An exciton in a spherical nanocrystal

An electron (1) and a hole (2) have the mass ratio m₂/m₁ = 3. In excitonic units, without image forces, H = −0.375∇₁² − 0.125∇₂² − 1/r₁₂, in the continuum ball r < 1.5, with ψ = 0 at its wall. Enclose E, the lowest L = 0 level.

Bounds are rounded outwards (lower ones, floors and orbital energies down, and upper ones and Ritz values up). Gaps and differences come from the printed numbers.

With T₁ and T₂ the kinetic terms, 0.4T₁ + 0.04T₂ − 1/r₁₂ is hydrogen-like with 1/μ = 0.31, so it's at least −μ/2 ≥ −1.613. The rest, with 0.6T₁ and 0.96T₂, has independent particles. Their orbitals, bounded by local energies and named as in hydrogen, put floors under the first levels. The last column is an estimate from above, from the largest basis below.
level | orbitals | their energies | floor | Ritz value
1 | 1s 1s | 0.986, 0.526 | −0.101 | 0.816
2 | 1s 2s | 0.986, 2.105 | 1.478 | 2.510
3 | 2p 2p | 2.019, 1.076 | 1.482 | 3.169
4 | 2s 1s | 3.947, 0.526 | 2.860 | 5.130
5 | 3d 3d | 3.321, 1.771 | 3.479 | 5.472
Given a floor ρ under level 2, Temple's inequality is E ≥ ⟨H⟩ − variance/(ρ − ⟨H⟩) for ⟨H⟩ < ρ. Lehmann's method optimizes it, and can use any later floor that exceeds the previous level's Ritz value, as at level 2.

Let x₁, x₂ and x₁₂ be the distances in units of the radius. Trial functions are (1 − x₁)(1 − x₂) times a polynomial Q in them.
Q = 1 has, in the unit ball, ⟨−½∇₁²⟩ = 5, ⟨−½∇₂²⟩ = 5 and ⟨1/x₁₂⟩ = 25/14. In H these count 1/3, 1/9 and −2/3 times. So ⟨H⟩ ≈ 1.6667 + 0.5556 − 1.1905, and E ≤ 1.032. With variance 1.394, Temple subtracts 1.394/0.4462: E ≥ −2.10, which is weaker than level 1's floor.
Q = 3 + x₁ − 2x₁₂ has ⟨−½∇₁²⟩ = 3051/586, ⟨−½∇₂²⟩ = 1581/293 and ⟨1/x₁₂⟩ = 7130/3223. So ⟨H⟩ ≈ 1.7355 + 0.5995 − 1.4748, and E ≤ 0.861. With variance 0.6084, Temple subtracts 0.6084/0.6178: E ≥ −0.125, which is weaker than level 1's floor.
Q = −9 − 9x₁ − 5x₂ + 13x₁₂ + 3x₁² + 4x₁x₂ + 6x₂² + 3x₁x₁₂ − 3x₂x₁₂ − 5x₁₂² has ⟨−½∇₁²⟩ ≈ 5.31006, ⟨−½∇₂²⟩ ≈ 5.56230 and ⟨1/x₁₂⟩ ≈ 2.35090. So ⟨H⟩ ≈ 1.7700 + 0.6180 − 1.5673, and E ≤ 0.821. With variance 0.1116, Temple subtracts 0.1116/0.6573: E ≥ 0.650.

All Q up to a given degree, with gaps relative to ⟨1/r₁₂⟩ ≈ 1.61:
degree | functions | level whose floor is used | Lehmann lower | Ritz upper | relative gap | seconds, given the integrals
0 | 1 | 2 | −2.1 | 1.04 | 2.0 | 0.006
1 | 4 | 2 | 0.03 | 0.857 | 0.51 | 0.007
2 | 10 | 2 | 0.70 | 0.8198 | 0.074 | 0.007
3 | 20 | 2 | 0.799 | 0.81583 | 0.010 | 0.008
4 | 35 | 2 | 0.8133 | 0.815469 | 0.0013 | 0.008
5 | 56 | 2 | 0.81505 | 0.815439 | 2.4e-4 | 0.009
7 | 120 | 2 | 0.815391 | 0.8154348 | 2.7e-5 | 0.02
9 | 220 | 2 | 0.8154268 | 0.8154346 | 4.8e-6 | 0.04
The first of these printed bounds to beat the floor −0.101 is at degree 1.

At degree 5, keeping only some powers of x₁₂, with the best Ritz value standing for E:
powers | functions | Lehmann | Ritz | E − Lehmann | Ritz − E
0 only | 21 | −0.5 | 0.96 | 1.3 | 0.14
0, 2, 4 | 34 | −0.3 | 0.846 | 1.1 | 0.031
0, 1 | 36 | 0.46 | 0.830 | 0.36 | 0.015

The best function's kinetic energies are 1.792 and 0.6294 (uncertified). First-order theory gives π²/4.5 − 1.78607/1.5 ≈ 1.003, which misses a correlation energy of 0.19. As the radius varies:
radius | lower | upper
0.9 | 3.93656 | 3.93657
1.2 | 1.75950 | 1.75951
1.5 | 0.81542 | 0.81544
1.8 | 0.33545 | 0.33548